Torsional levels of 3,3-difluoropropene

Let φ be the H–C–C–C dihedral angle of 3,3-difluoropropene (SMILES C=CC(F)F). In cm⁻¹, on 2π-periodic functions,

H = −(d/dφ)F(d/dφ) + V, F = 1.75 + 0.03 cos φ − 0.12 cos 2φ,
V = 531 − 180 cos φ + 34 cos 2φ − 373 cos 3φ − 18 cos 4φ + 6 cos 5φ.

V was fitted to MP2/def2-TZVP energies along a relaxed scan (rms error 6 cm⁻¹), and F to the inverse reduced moment of inertia; the rounded numbers define H. Let E₀ < E₁ < … be the levels whose states are even in φ. Bound the ground level E₀ and the spacings above it, and find what they prove about the shape of 3,3-difluoropropene. All claims are about this model, not about experiment.

Bounds, including derived ones, the tabulated min U and any figure marked "at least", are rounded outwards (lower ones down, upper ones up). Percentages come from the printed numbers.

Between 0° and 180°, V peaks at 61° (809.5) and 180° (1094.0). The well at 0° has V = 0.000 and V″ = 3539.00, so its harmonic quantum is √(2·1.66000·3539.00) = 108.395 and its harmonic ground level 54.198. The well at 115° has V = 223.109 and V″ = 3323.79, so its harmonic quantum is √(2·1.81532·3323.79) = 109.852 and its harmonic ground level 278.035.

For any S(φ), Barta's inequality with exp S gives E₀ ≥ min U, where U = V − (FS′)′ − FS′². A cosine series S makes U a polynomial in cos φ, whose minimum is checked by Sturm's theorem.

S = 11 cos φ gives U ≈ 421.5 − 161.0 cos φ + 147.5 cos 2φ − 374.1 cos 3φ − 21.6 cos 4φ + 6.0 cos 5φ, with the minima 18.3 at 0° and 27.6 at 112°.

S = 14.4429 cos φ + 4.4375 cos 2φ gives a U with the minima 53.43940 at 7° and 53.44222 at 95°.

S = 14.422986 cos φ + 4.460892 cos 2φ − 0.00811 cos 3φ gives a U with the minima 53.441316 at 0°, 53.441310 at 12° and 53.441319 at 95°.

cosines in S | best min U found | distance to the upper bound 53.442288, relative to the zero-point energy 53.4 | time
1 | 18.2 | 66% | 70 ms
2 | 53.4394 | 0.0054% | 100 ms
3 | 53.44130 | 0.0019% | 200 ms

Excited levels need another argument. Keep cos mφ for m ≤ M. Within the omitted waves H ≥ 1.6m², and only the first 5 of them couple back, so a finite matrix bounds every level from below. That floor passes E₂ only from m ≈ √(276.8/1.6) = 13.2. The upper ends are Ritz values, and the results after this table use M = 32. Rows that would repeat the one above are left out.

M | E₀ | E₂ | time
4 | [−87, 130] | [23, 543] | 7 ms
8 | [−3, 65] | [115, 388] | 9 ms
12 | [50.7, 54.4] | [227, 286] | 10 ms
16 | [53.397, 53.479] | [276.740, 276.831] | 20 ms
20 | [53.4417, 53.4430] | [276.80963, 276.80987] | 30 ms
24 | [53.442284, 53.442294] | [276.809767, 276.809772] | 40 ms
28 | [53.442287, 53.442288] | [276.809769, 276.809770] | 30 ms

In this table Barta's bound with 3 cosines is passed at M = 20. The lowest harmonic level, 54.198, is too high by at least 0.75.

With E₁ in [259.4185, 259.4186], the spacing E₁ − E₀ is 205.97 to 205.98. The same truncation works in the other sector, where the bounds are subtracted before rounding. Among sin mφ, the lowest level is 104.85 to 104.86 above E₀. E₀ is about 756.1 below the lowest peak, at 61°.

Which levels belong to the well at 115°? A Ritz vector's residual, over the certified distance to the neighbouring levels, bounds the error in any probability (Davis–Kahan), here by 0.0005. The weights from 61° to 180°, with its symmetric images, are:

level | energy | weight
E₀ | [53.442287, 53.442288] | ≤ 0.001
E₁ | [259.4185, 259.4186] | ≤ 0.001
E₂ | [276.809769, 276.809770] | ≥ 0.999

So E₂ is the first of these levels to lie mostly in that range, and it is below the well's rim, 809.5. That conformer of 3,3-difluoropropene is 223.36 to 223.37 cm⁻¹ above the ground level. Against the well at 0°, the minima alone would say 223.11, and the harmonic levels 223.84.

Gaps and ratios use the printed bounds unless stated. Intermediate decimals and uncertified values are each rounded from full precision.